Bosons with frustrated hopping on the stacked kagome lattice at fixed chemical potential: moment bootstrap

Each site of the infinite stacked kagome lattice (kagome layers directly above one another) holds any number of bosons, n = b†b. A site has 4 in-plane bonds and 2 interlayer bonds.
H = Σ_in-plane (b_i†b_j + h.c.) + 0.1 Σ_interlayer (b_i†b_j + h.c.) + (5/2) Σ n_i(n_i − 1) − (9/2) Σ n_i.
Bound e, the lowest energy per site over all particle numbers.

Bounds and proved ranges are rounded outwards (lower ends down, upper ends up). Gaps come from the rounded bounds.

For a first lower bound, dropping (b_i + b_j)†(b_i + b_j) ≥ 0 from every bond leaves (5/2)n(n − 1) − 8.7n on each site. For n = 0, 1, 2, … this convex function starts 0, −8.7, −12.4, −11.1, −4.8, so e ≥ −12.4.

Trial states give the upper bounds −6.30 from a mean-field product with ⟨n⟩ = 1.68 and |⟨b⟩| = 1.15; −6.36 from a product of clusters of 3 sites.

The bootstrap works with the moments of a large periodic lattice's ground state, which stays a ground state when averaged over the space group, complex conjugation and the global phase. Let 1 be a neighbour of site 0 across an in-plane bond and 2 be a neighbour across an interlayer bond, and average over the choices. Then
e = −(9/2)⟨n⟩ + (5/2)⟨b†²b²⟩ + 4⟨b₀†b₁⟩ + 0.2⟨b₀†b₂⟩.
Minimizing this under constraints that the ground state obeys gives a lower bound. For any operators O, the matrix ⟨O†O′⟩ is positive (positivity), and ⟨[H, O]⟩ = 0 (stationarity). As no O can lower the energy, the matrix G(O, O′) = ½⟨O†[H, O′] + O′†[H, O]⟩ is positive too (stability). For example,
G(b, b) = (9/2)⟨n⟩ − 5⟨b†²b²⟩ − 4⟨b₀†b₁⟩ − 0.2⟨b₀†b₂⟩
G(b†, b†) = −9/2 + (11/2)⟨n⟩ + 5⟨b†²b²⟩ + 4⟨b₀†b₁⟩ + 0.2⟨b₀†b₂⟩
G(n, n) = −4⟨b₀†b₁⟩ − 0.2⟨b₀†b₂⟩
G(b², b²) = 4⟨b†²b²⟩ − 10⟨b†³b³⟩ − 8⟨b₀†²b₀b₁⟩ − 0.4⟨b₀†²b₀b₂⟩
G(b†b², b†b²) = −½⟨b†²b²⟩ − (21/2)⟨b†³b³⟩ − 5⟨b†⁴b⁴⟩ − 8⟨b₀†²b₀b₁⟩ − 0.4⟨b₀†²b₀b₂⟩ − 4⟨b₀†³b₀²b₁⟩ − 0.2⟨b₀†³b₀²b₂⟩
G(b†², b†²) = −8 + 44⟨n⟩ + 56⟨b†²b²⟩ + 10⟨b†³b³⟩ + 16⟨b₀†b₁⟩ + 0.8⟨b₀†b₂⟩ + 8⟨b₀†²b₀b₁⟩ + 0.4⟨b₀†²b₀b₂⟩
G(b, b†b²) = −½⟨b†²b²⟩ − 5⟨b†³b³⟩ − 4⟨b₀†²b₀b₁⟩ − 0.2⟨b₀†²b₀b₂⟩

The first rung is positivity for the operators 1, b₀², b₀³, and b, b† and n on site 0 and its 6 neighbours. Later rungs add stationarity and stability, which grow with the moments in use, and these groups of operators with their adjoints (not counting any that the first rung has):
hops (12 operators): b_i†b_j, n_j on bonds at site 0
far (36 operators): b within two steps
cubics (62 operators): b_i, n_i b_i, n_i b_j, b_i†b_j² on the hops' bonds
pairs (25 operators): b_i², b_i b_j there
quartics (37 operators): b_i†²b_i², b_i†²b_i b_j, n_i n_j there
integers: ⟨O†(n₀ − m)(n₀ − m − 1)O′⟩ is positive, for m = 0…3 and O of degree 2 or less
Each dual certificate is checked in interval arithmetic. Its residual is controlled by a priori bounds ⟨b†ᵏbᵏ⟩ ≤ 2.8, 4.8, 7.0, 9.0, … for k = 1, 2, …, which follow from G(bᵏ, bᵏ) ≥ 0.

Each row keeps the earlier constraints. Where there was a choice, the first column shows the gap that each candidate would leave, and the best was taken. Gaps to −6.36 are relative to the size of the best trial state's hopping energy, which is 2.92.
gap if added | added | moments | largest matrix | e ≥ | gap | seconds (other candidates excluded)
– | first rung | 15 | 8 | −8.47 | 72% | 0.03
– | stationarity and stability | 28 | 8 | −8.47 | 72% | 0.03
hops 29%, far 72%, cubics 45%, pairs 72%, quartics 60%, integers 70% | hops | 153 | 20 | −7.22 | 29% | 0.1
far 29%, cubics 26%, pairs 28%, quartics 22%, integers 29% | quartics | 372 | 57 | −6.99 | 22% | 0.5
far 22%, cubics 19%, pairs 22%, integers 22% | cubics | 1021 | 57 | −6.92 | 19% | 4
far 18%, pairs 19%, integers 19% | far | 1500 | 57 | −6.88 | 18% | 8
pairs 18%, integers 18% | pairs | 1500 | 57 | −6.88 | 18% | 8
– | integers | 1500 | 57 | −6.88 | 18% | 11
The last rung has 132 stationarity equations. Its gap is 31% without stability, 26%* without quartics, 23% without hops, 21% without cubics, 19% without far and still 18% without any one of stationarity, integers or pairs. An asterisk means that the solver stalled short of the optimum, and the entry is the best that was certified with those constraints or some of them.

Some optimal moments of the first and last rungs follow. They are uncertified, and quantities at an optimum use their unrounded values. Extremizing a moment on the last rung, with the energy held below the best trial state's, proves a range for it. A dash marks a first-rung moment that isn't in e, or a range that wasn't calculated.
moment | first rung | last rung | proved range
⟨n⟩ | 1.84 | 1.71 | 1.37 to 1.99
⟨b†²b²⟩ | 1.55 | 1.60 | 0.82 to 2.29
⟨b₀†b₁⟩ | −0.92 | −0.74 | −0.86 to −0.51
⟨b₀†b₂⟩ | −1.840 | −0.943 | –
⟨n₀n₁⟩ | – | 2.869 | –
⟨b†³b³⟩ | – | 0.497 | –
At the last optimum, G(b, b†b²)² ≤ G(b, b) G(b†b², b†b²) reads 0.666² ≤ 2.86 × 3.24. The density is strictly between 1 and 2, which excludes a Mott insulator of integer filling. In all, −6.88 ≤ e ≤ −6.36. Fitted to the last rung's moments, the operator A ≈ b₀ + 1.14n₀b₀ + 1.03 Σ_in-plane b_j − 0.049 Σ_interlayer b_j − 0.17n₀ Σ_in-plane b_j + 0.053n₀ Σ_interlayer b_j + 0.24 Σ_in-plane n_j b_j + 0.071 Σ_interlayer n_j b_j has ⟨A†A⟩ = 0.0062 before rounding, against 1.7 for its first term alone, so its square is a nearly tight constraint.

With stationarity, stability, hops, quartics and cubics added, at other chemical potentials:
coefficient of Σ n | e ≥ | trial state's e | ⟨n⟩
−2 | −3.27 | −2.82 | 0.83 to 1.49
−13/4 | −4.94 | −4.42 | 1.08 to 1.76
−23/4 | −9.23 | −8.63 | 1.60 to 2.26
−7 | −11.85 | −11.21 | 1.86 to 2.51